Quantum bond vibrations in a C₂₀H₁₆²⁺ skeleton with three six-membered rings

In a Su–Schrieffer–Heeger model without Coulomb terms, 18 π electrons in all, each of spin ½, move on 20 carbon atoms, bonded along 1–2–3–4–5–6–7–8–9–10–11–12–13–14–5, 7–12, 9–15–16–17–18–19–20–15. The one-electron matrix h has −t on each of the 22 bonds, and each t is the coordinate of its own untruncated oscillator, with the potential (t − 1)²/κ and the quantum ω. In units of an unstrained bond's hopping, κ = 1 and ω = 0.05. Enclose the ground energy E, counted from the free oscillators' zero-point energy.

Bounds are rounded outwards (lower ones down, upper ones up), and both terms of a bond's energy are rounded so as to lower it. The tables' gaps come from the printed numbers.

At t = 1, det(x + h) = (x − 1)(x + 1)(x¹⁸ − 21x¹⁶ + 181x¹⁴ − 833x¹² + 2232x¹⁰ − 3561x⁸ + 3317x⁶ − 1691x⁴ + 413x² − 36). The occupied Hückel levels are −2.405, −2.147, −1.855, −1.571, −1.355, −1.210, −1.000, −0.914, −0.612, which give −26.138. A Lewis structure that doubles 1–2, 3–4, 5–14, 6–7, 8–9, 10–11, 12–13, 15–20, 16–17, at t = 2, gives E ≤ −9·3 = −27.

At any geometry the electrons' energy is at least −tr|X| − 2μ, with X = h − μ, and tr|X| ≤ tr(A + XA⁻¹X)/2 for every matrix A > 0. That is quadratic in the t's, so H lies above a set of softened harmonic oscillators. For μ = 0 and a diagonal A, each atom adds −A/2. A bond gains −ct², with c the mean of 1/A on its two atoms, and its ground energy is −c/(1 − κc) + (ω/2)(√(1 − κc) − 1).
A = 2.5, as in McClelland's bound, gives E ≥ −20·1.25 − 22(0.6667 + 0.0057) = −39.7928. Better, take A = 1.9 on the one atom with one bond, 2.4 on the 14 atoms with two bonds and 2.8 on the five atoms with three bonds:
one bond of type 1–2: c = 215/456, 1 − κc = 241/456, energy −0.8922 − 0.0069
eight bonds of type 2–2: c = 5/12, 1 − κc = 7/12, energy −0.7143 − 0.006
eleven bonds of type 2–3: c = 65/168, 1 − κc = 103/168, energy −0.6311 − 0.0055
two bonds of type 3–3: c = 5/14, 1 − κc = 9/14, energy −0.5556 − 0.005
So E ≥ −(1·1.9 + 14·2.4 + 5·2.8)/2 − 1·0.8991 − 8·0.7203 − 11·0.6366 − 2·0.5606 = −39.5353.

From above, relaxing the bonds to t = 1 + κp, with p the bond order, moves the levels to −3.75, −3.41, −2.96, −2.53, −2.17, −1.94, −1.68, −1.53, −1.13, at an elastic cost of 8.063. From the unrounded levels, that determinant gives E ≤ −34.134, and mixing in states with one phonon and one electron–hole pair gives E ≤ −34.185 (30 ms). The unrounded levels' HOMO–LUMO gap goes from 0.178 to 0.535. The tables give upper minus lower bound relative to the upper bound's gain over Hückel, here 8.047. The choice A = |X|, with μ at the Fermi level, makes the inequality exact at one geometry. At the relaxed one its diagonal is 1.59, 2.31, 2.02, 2.03, 2.48, 1.97, 2.53, 2.03, 2.47, 2.12, 2.17, 2.43, 2.17, 2.15, 2.46, 2.17, 2.23, 2.20, 2.23, 2.17. The first two rows are worked above, and the last bound is a separate certificate with a full matrix A.
A | E ≥ | gap
a number | −39.7928 | 70%
by number of bonds | −39.5353 | 66%
|X| with every t ≈ 1.59 | no bound: the oscillators are unstable | undefined
|X| at the relaxed geometry | no bound: the oscillators are unstable | undefined
optimized (0.3 s) | −34.504 | 4.0%

The optimized A leaves frequencies of 0.05 to 0.76 times ω. Against the determinant it loses 0.370, 24% of that in the potential's minimum and 76% in zero-point energy, while the phonon admixture gains 0.051. Uncertified:
bonds | Hückel p | relaxed t | mean t in the lower bound
1–2 | 0.68 | 1.71 | 1.77
2–3 | 0.63 | 1.63 | 1.54
3–4 | 0.52 | 1.46 | 1.59
4–5 | 0.60 | 1.69 | 1.56
5–6 | 0.47 | 1.43 | 1.51
5–14 | 0.52 | 1.42 | 1.48
6–7 | 0.60 | 1.65 | 1.59
7–8 | 0.54 | 1.49 | 1.54
7–12 | 0.50 | 1.48 | 1.47
8–9 | 0.62 | 1.70 | 1.60
9–10 | 0.59 | 1.57 | 1.55
9–15 | 0.38 | 1.30 | 1.37
10–11 | 0.65 | 1.67 | 1.69
11–12 | 0.61 | 1.63 | 1.55
12–13 | 0.49 | 1.42 | 1.50
13–14 | 0.76 | 1.83 | 1.74
15–16, 15–20 | 0.61 | 1.63 | 1.59
16–17, 19–20 | 0.68 | 1.68 | 1.68
17–18, 18–19 | 0.66 | 1.66 | 1.64

one change | range of relaxed t | E ≥, relaxed A | E ≥, optimized A | E ≤ | gap
ω = 0.03 | as above | unstable | −34.392 | −34.165 | 2.8%
ω = 0.3 | as above | unstable | −35.702 | −34.395 | 16%
ω = 0.5 | as above | unstable | −36.503 | −34.530 | 24%
ω = 1 | as above | unstable | −38.262 | −34.796 | 40%
κ = 0.1 | 1.04 to 1.08 | −26.980 | −26.978 | −26.939 | 4.9%
κ = 0.2 | 1.07 to 1.16 | −27.820 | −27.814 | −27.741 | 4.6%
κ = 0.3 | 1.11 to 1.24 | −28.658 | −28.648 | −28.544 | 4.3%
κ = 1.2 | 1.35 to 2.01 | unstable | −36.206 | −35.805 | 4.1%
κ = 1.5 | 1.41 to 2.29 | unstable | −38.792 | −38.244 | 4.5%